Three proposed lower bounds for three attracting masses, 1, 3 and 5

In the 3D continuum (ħ = 1), three particles with masses 1, 3 and 5 have
H = p₁²/2 + p₂²/6 + p₃²/10 − 3/r₁₂ − 5/r₁₃ − 3/r₂₃.
E is the bottom of the spectrum at zero total momentum.
Test these claims.
(a) The local energy of exp(−9r₁₂/4 − 25r₁₃/6 − 45r₂₃/8) is −1067/48 − (75/8)·cos θ₁ − (135/32)·cos θ₂ − (75/16)·cos θ₃, with θᵢ the angle at i. A triangle's cosines sum to at most 3/2, at 60°, so E ≥ −1067/48 − (75/8 + 135/32 + 75/16)/2.
(b) Pair 13 has at least −125/12, and particle 2, with reduced mass 2, is bound best when the pair is one point, so E ≥ −125/12 − 2·6²/2.
(c) The local energy of exp(−9r₁₂/8 − 25r₁₃/12 − 45r₂₃/16) is at least its value for a large triangle, where the 1/r terms vanish and no cosine exceeds 1: E ≥ (−27/8 − 125/12 − 135/16 − 75/8 − 135/32 − 75/16)/4.

Final and intermediate bounds are rounded outwards (lower ones down, upper ones up) unless marked otherwise, with their coefficients rounded in the safe direction. Gaps come from the printed bounds.

1. A trial state. Any state's mean energy bounds E from above. Put r₁₂ = x + y, r₁₃ = x + z, r₂₃ = y + z, with volume r₁₂r₁₃r₂₃ dx dy dz. For the weight exp(−αx − βy − γz), let Π = αβγ. In units of 1/Π³, the overlap (the integral of 1) is 2(α + β + γ)(αβ + αγ + βγ) − 4Π, and the integral of 1/r₁₂ is 2α²β² + (α + β + γ)Π. By parts, ψ = e^(−F) has ⟨p²⟩ = ⟨∇²F⟩/2. Take ψ = exp(−r₁₂/2 − r₁₃ − 3r₂₃/2).
ψ² has (α, β, γ) = (3, 4, 5), Π = 60 and overlap 2·12·47 − 4·60 = 888. 1/r₁₂ gives 2·12² + 720 = 1008, 1/r₁₃ gives 2·15² + 720 = 1170 and 1/r₂₃ gives 2·20² + 720 = 1520.
Then p₁² gives (1/2)·1008 + 1170 = 1674, p₂² gives (1/2)·1008 + (3/2)·1520 = 2784 and p₃² gives 1170 + (3/2)·1520 = 3450. The kinetic energy is (1/2)·1674 + (1/6)·2784 + 0.1·3450 = 1646 and the net attraction is 3·1008 + 5·1170 + 3·1520 = 13434.
Multiplying the exponents by λ gives ⟨H⟩ ≤ 1.8537λ² − 15.128λ. At λ ≈ 4.080, E ≤ −15.128²/(4·1.8537) ≤ −30.86.

2. A bound that holds. Each of these momenta is conjugate to its pair's separation, and is squared using p₁ + p₂ + p₃ = 0:
k₁₂ = 2p₁/3 − p₂/3, k₁₂² = 2p₁²/3 + p₂²/3 − 2p₃²/9
k₁₃ = 0.8p₁ − p₃/5, k₁₃² = 0.8p₁² − 0.16p₂² + p₃²/5
k₂₃ = 2p₂/3 − p₃/3, k₂₃² = −2p₁²/9 + 2p₂²/3 + p₃²/3
The kinetic energy is at least 0.282k₁₂² + 0.45k₁₃² + 0.217k₂₃², term by term:
p₁²: (2/3)·0.282 + 0.8·0.45 − (2/9)·0.217 ≤ 1/2
p₂²: (1/3)·0.282 − 0.16·0.45 + (2/3)·0.217 = 1/6
p₃²: −(2/9)·0.282 + 0.2·0.45 + (1/3)·0.217 ≤ 0.1
As ak² − g/r ≥ −g²/(4a), E ≥ −(9/0.282 + 25/0.45 + 9/0.217)/4 ≥ −32.24.

3. The claims.
(a) comes to about −31.37, which the bounds here don't decide. The argument fails. With unequal weights the equilateral triangle isn't the worst: the cosine terms reach ((75/8)·(75/16)/(135/32) + (75/8)·(135/32)/(75/16) + (75/16)·(135/32)/(75/8))/2 ≈ 10.48, not 9.141.
(b) comes to −46.42 (rounded down), and is sound. In Jacobi coordinates the kinetic energy has no cross term, and at fixed r₁₃ the outer part can be shared as 3 : 3 between two atoms.
(c) comes to −10.13 (rounded down), and is false: the trial state lies at least 20.73 below it. Those exponents are half the cusp values, so −3/(2r₁₂) − 5/(2r₁₃) − 3/(2r₂₃) is left over and the local energy has no lower bound.

Result: −32.24 ≤ E ≤ −30.86. Relative to the trial state's total binding, 30.86, the gaps are 4.5% (shared kinetic energy) and 50.4% (claim (b)).